Relaxation rate of a birth–death process with cooperatively repressed production

A count n = 0, 1, 2, … rises by one at rate b(n) = 4n/(n + 5) + 10/(n² + 4) (saturating self-activation + cooperatively repressed production) and falls by one at rate d(n) = 0.5n (decay). Bound the generator's gap Δ, with no cut-off on n.

Bounds are rounded outwards (lower ones down, upper ones up), and the constant B in Hardy's inequality is rounded up. Percentages come from the printed bounds.

For any observable f, the differences f(n+1) − f(n) decay under a tridiagonal matrix whose row n is −d(n), a(n) = b(n) + d(n+1), −b(n+1). Constants drop out, so its lowest level is Δ. A positive trial vector with successive ratios v(n) gives Chen's Barta-type bound Δ ≥ inf κ(n), κ = a(n) − d(n)/v(n−1) − b(n+1)v(n).
With v = 1, κ = (n⁶ + 13n⁵ + 21n⁴ + 127n³ + 478n² + 1560n + 400)/[2(n + 6)(n + 5)(n² + 2n + 5)(n² + 4)], and runs 1/3, 65/84, 0.624, 0.491, 0.433, 0.413, …. Its least value is at n = 0, so Δ ≥ 1/3.

From π(n+1)/π(n) = b(n)/d(n+1), the equilibrium π runs 0.0076, 0.038, 0.10, 0.16, 0.18, 0.17, 0.13, 0.090, 0.057, 0.033, 0.018, 0.0089, 0.0042, …, with median 5. Hardy's inequality gives Δ ≥ 1/(4B), where B is the largest product of a tail's probability and the resistance Σ1/(πb) between it and the median. From the unrounded π, the largest on each side are 0.3070 × 5.146 for n ≤ 3 and 0.1240 × 10.12 for n ≥ 8. So Δ ≥ 1/(4 × 1.58) ≥ 0.158.

To force κ ≥ x, take p(n) = b(n+1)v(n) from the pivots p(n) = a(n) − x − b(n)d(n)/p(n−1). Long values of b, d and a are shown to five digits, but used unrounded:
n | b | d | a | p at x = 0.45, rounded down | at 0.46, up
0 | 2.5 | 0 | 3 | 2.55 | 2.54
1 | 8/3 | 0.5 | 11/3 | 2.693 | 2.682
2 | 67/28 | 1 | 109/28 | 2.554 | 2.541
3 | 59/26 | 1.5 | 111/26 | 2.486 | 2.47
4 | 41/18 | 2 | 43/9 | 2.495 | 2.474
5 | 68/29 | 2.5 | 155/29 | 2.545 | 2.516
6 | 107/44 | 3 | 261/44 | 2.615 | 2.573
7 | 401/159 | 3.5 | 1037/159 | 2.696 | 2.632
8 | 1153/442 | 4 | 1571/221 | 2.788 | 2.685
9 | 320/119 | 4.5 | 915/119 | 2.898 | 2.723
10 | 431/156 | 5 | 1289/156 | 3.046 | 2.73
11 | 2.83 | 5.5 | 8.83 | 3.27 | 2.669
12 | 2.8911 | 6 | 5907/629 | 3.636 | 2.432
13 | 2.9467 | 6.5 | 9.9467 | – | 1.612
14 | 1139/380 | 7 | 3989/380 | – | −2.978
As p(12) ≥ (6/5)b(13), continue with v = 6/5. Then κ(13 + j) − 0.45 ≥ (j⁷ + 95j⁶ + 3853j⁵ + 86205j⁴ + 1145038j³ + 8992136j² + 38457376j + 68611296)/[12(j + 19)(j + 18)(j² + 26j + 173)(j² + 28j + 200)] ≥ 0, so Δ ≥ 0.45. The pivot −2.978 shows that a finite block has a level at or below 0.46, so Δ ≤ 0.46.

The same two tests, with x optimized:
pivots kept | tail v | Δ ≥ | Δ ≤ | width over the best upper bound | seconds
3 | 51/50 | 0.413 | 1.64 | 269% | 0.3
6 | 21/20 | 0.426 | 0.832 | 89% | 0.3
9 | 51/50 | 0.4544 | 0.556 | 22% | 0.3
13 | 51/50 | 0.45607 | 0.4662 | 2.2% | 0.4
16 | 1 | 0.456450 | 0.45739 | 0.21% | 0.3
19 | 1 | 0.456452 | 0.456506 | 0.012% | 0.3
22 | 1 | 0.456452 | 0.456455 | <0.001% | 0.3

So 0.456452 ≤ Δ ≤ 0.456455, a width of under 0.001% of the upper bound. Hardy reaches 35% of that bound, and v = 1 reaches 73%. The test function n has ⟨b⟩/Var n ≈ 2.41/5.24, about 1.01 times that bound (uncertified).